The best shape of cluster for the extended Hubbard model on the anisotropic triangular lattice at n = 1/5

Spin-½ electrons move on an infinite two-dimensional lattice. The bond vectors, in the lattice basis, are of two types:
  α (sides): (1,0), (0,1), with t = 1, V = 3
  β (one diagonal): (1,1), with t = 0.3, V = 0.9
Each site has six bonds.

  H = Σ_bonds [−t T_ij + V n_i n_j] + Σ_sites U d_i,

with T_ij = Σ_σ (c†_iσ c_jσ + h.c.), n_i = n_i↑ + n_i↓ and d_i = n_i↑ n_i↓. Here U = 12. There are n = 1/5 electrons per site, and e is the ground-state energy per site.

Which of these clusters of six sites gives the highest lower bound on e? Sites are named by position, so 10 is the site at (1,0).
  (a) 00 01 12 23 34 45
  (b) 00 02 03 11 12 23
  (c) 01 02 10 11 13 22
  (d) 00 01 02 10 21 22
  (e) 00 02 11 12 13 21
  (f) 00 01 10 12 21 22
  (g) 00 01 02 11 12 22
  (h) 00 01 10 11 12 21
  (i) 00 01 02 10 11 12

Bounds are rounded outwards (lower ones down, upper ones up). Gaps come from the printed numbers.

Averaging a ground state over the lattice's symmetries keeps its energy and gives equivalent terms equal means. So if a cluster operator h has the same total coefficient, for each type of term, as one cell of H − μ Σ n_i, then e − 0.2μ = ⟨h⟩, which is at least the lowest level λ of h over all sectors of particle number and Sᶻ. Each bound has its own best μ, and a cluster's means refer to a mixture of the lowest states of h with the right density. A cell has two α bonds and one β bond, so with the sites numbered as listed, equal weights are:
cluster | bonds | shape | weight of a bond (α, β) | of a site
(a) | α 12, β 23 34 45 56 | path | 2, 1/4 | 1/6
(b) | α 23 25 45, β 14 56 | tree | 2/3, 1/2 | 1/6
(c) | α 12 14 34, β 25 46 | tree | 2/3, 1/2 | 1/6
(d) | α 12 14 23 56, β 45 | path | 1/2, 1 | 1/6
(e) | α 24 34 36 45, β 13 25 | triangle, three dangling sites | 1/2, 1/2 | 1/6
(f) | α 12 13 46 56, β 24 35 | 6-ring | 1/2, 1/2 | 1/6
(g) | α 12 23 24 35 45 56, β 14 25 46 | four triangles | 1/3, 1/3 | 1/6
(h) | α 12 13 24 34 45 46, β 14 25 36 | four triangles | 1/3, 1/3 | 1/6
(i) | α 12 14 23 25 36 45 56, β 15 26 | four triangles | 2/7, 1/2 | 1/6

Upper bounds come from trial states. Uncorrelated sites, filled at random so as to minimize just the on-site terms, have energy 0.276. A Hartree–Fock state (local spins up to 0.10, a net spin of 0.10 per site) gives e ≤ −0.4949. Separate strips holding 5/6 of the bonds, in matrix-product states of bond dimension 120, give e ≤ −0.5146. A gap is the distance from a lower bound to −0.5146, relative to the energy 0.276 + 0.5146 = 0.7906 gained over the uncorrelated sites.

Each bound is at its best μ. N lists the particle numbers in one optimal mixture, with uncertified probabilities.
cluster | equal weights | optimized weights | gap | N | seconds
(a) | −2.0242 | −0.9136 | 50% | 1 (0.80), 2 (0.20) | 0.5
(b) | −1.1369 | −0.8810 | 46% | 1 (0.80), 2 (0.20) | 0.3
(c) | −1.1372 | −0.8836 | 47% | 1 (0.80), 2 (0.20) | 0.3
(d) | −0.9396 | −0.8873 | 47% | 1 (0.80), 2 (0.20) | 0.2
(e) | −1.0276 | −0.8572 | 43% | 1 (0.80), 2 (0.20) | 0.3
(f) | −0.9083 | −0.8773 | 46% | 1 (0.80), 2 (0.20) | 0.2
(g) | −0.8889 | −0.8405 | 41% | 1 (0.80), 2 (0.20) | 0.3
(h) | −0.8949 | −0.8252 | 39% | 1 (0.80), 2 (0.20) | 0.3
(i) | −0.8566 | −0.8343 | 40% | 1 (0.80), 2 (0.20) | 0.3

Cluster (h) is best after optimization, while with equal weights (i) is best. Here a cluster with more bonds always gives the better optimized bound. Reweighting helps (a) most, by 1.1106.

The weights of (a), at μ = −4.38, round to
  h = −2 T_12 − 0.07 T_23 − 0.1 T_34 − 0.08 T_45 − 0.05 T_56 − 1.89 d_1 + 2.06 d_2 + 3.29 d_3 + 3.46 d_4 + 2.95 d_5 + 2.13 d_6 + 6 n_1 n_2 + 0.36 n_2 n_3 + 0.21 n_3 n_4 + 0.21 n_4 n_5 + 0.12 n_5 n_6 + 1.97 n_1 + 2.03 n_2 + 0.12 n_3 + 0.14 n_4 + 0.1 n_5 + 0.02 n_6.
With 0, 1, 2, … electrons the lowest levels are about 0.000, −0.037, −0.041, 0.06, 0.42, 1.07, 1.94, 4.21, 7.70, 11.38, 15.85, 30.82, 48.36. The proved minimum gives e ≥ −0.0409 − 4.38 × 0.2 = −0.9169. A separate certificate, not shown, has less rounded coefficients, and its own minimum over all particle numbers gives −0.9136.

The weights of (i), at μ = −1.86, round to
  h = −0.62(T_12 + T_56)/2 − 0.04(T_14 + T_36)/2 − 1.23(T_23 + T_45)/2 − 0.11 T_25 − 0.3(T_15 + T_26)/2 + 2.95(d_1 + d_6)/2 + 6.14(d_2 + d_5)/2 + 2.91(d_3 + d_4)/2 + 1.82(n_1 n_2 + n_5 n_6)/2 + 1.62(n_1 n_4 + n_3 n_6)/2 + 0.44(n_2 n_3 + n_4 n_5)/2 + 2.12 n_2 n_5 + 0.9(n_1 n_5 + n_2 n_6)/2 + 0.06(n_1 + n_6)/2 + 1.24(n_2 + n_5)/2 + 0.56(n_3 + n_4)/2.
The levels are about 0.00, −0.462, −0.463, 0.09, 1.23, 3.01, 5.30, 8.31, 11.79, 16.72, 23.03, 32.06, 43.32. The proved minimum gives e ≥ −0.4635 − 1.86 × 0.2 = −0.8355. A separate certificate with less rounded coefficients gives −0.8343.

For (h), at μ = −1.58, h is the sum over rows of the coefficient times the average of the operators.
operators | equal share | mean at equal shares (uncertified) | optimized coefficient, rounded
T_ij on α bonds, total −2:
  T_12, T_13 | 1/3 | 0.40 | 0
  T_24, T_34 | 1/3 | 0.52 | −0.98
  T_45, T_46 | 1/3 | 0.39 | −1.02
T_ij on β bonds, total −0.3:
  T_14 | 1/3 | 0.50 | −0.6
  T_25, T_36 | 2/3 | 0.29 | 0.3
d_i, total 12:
  d_1 | 1/6 | 0.001 | 2.15
  d_2, d_3 | 1/3 | 0.001 | 1.69
  d_4 | 1/6 | 0.005 | 6.47
  d_5, d_6 | 1/3 | 0.0003 | 1.69
n_i n_j on α bonds, total 6:
  n_1 n_2, n_1 n_3 | 1/3 | 0.01 | 0.79
  n_2 n_4, n_3 n_4 | 1/3 | 0.01 | 2.22
  n_4 n_5, n_4 n_6 | 1/3 | 0.01 | 2.99
n_i n_j on β bonds, total 0.9:
  n_1 n_4 | 1/3 | 0.03 | 0.22
  n_2 n_5, n_3 n_6 | 2/3 | 0.01 | 0.68
n_i, total 1.58:
  n_1 | 1/6 | 0.21 | 0.17
  n_2, n_3 | 1/3 | 0.21 | −0.23
  n_4 | 1/6 | 0.35 | 1.81
  n_5, n_6 | 1/3 | 0.11 | −0.17
The levels are about 0.00, −0.509, −0.510, −0.41, −0.06, 0.74, 1.83, 3.11, 4.92, 6.80, 10.66, 23.53, 42.76. The proved minimum gives e ≥ −0.5100 − 1.58 × 0.2 = −0.8260. A separate certificate with less rounded coefficients gives −0.8252. Equal weights let ⟨n_4⟩ exceed ⟨n_5⟩ by 0.24, and the optimum brings both to about 0.20.

The gap 0.3106 of (h) splits among the terms of H by the difference of their uncertified means:
term | coefficient per site | mean in the bound | in the best trial state | part of the gap
T_ij on α bonds | −2 | 0.3860 | 0.2874 | 0.197
T_ij on β bonds | −0.3 | 0.3800 | 0.2280 | 0.046
d_i | 12 | 0.0009 | 0.0010 | 0.001
n_i n_j on α bonds | 6 | 0.0066 | 0.0155 | 0.053
n_i n_j on β bonds | 0.9 | 0.0112 | 0.0271 | 0.014

Two shapes can share H, each adding its own λ. Pairing (h) with (a), (b), (c), (d), (e), (f), (g) or (i) gains nothing at this precision.

Result: −0.8252 ≤ e ≤ −0.5146, a gap of 39%. The lower bound comes from the separate certificate for cluster (h). The best mean-field energy found, −0.4949, is too high by 0.0197 to 0.3303.

With U and V tripled, the optimized bounds become (a) −0.9129, (b) −0.8695, (c) −0.8751, (d) −0.8826, (e) −0.8390, (f) −0.8613, (g) −0.7997, (h) −0.7640 and (i) −0.7908, so the lead is unchanged.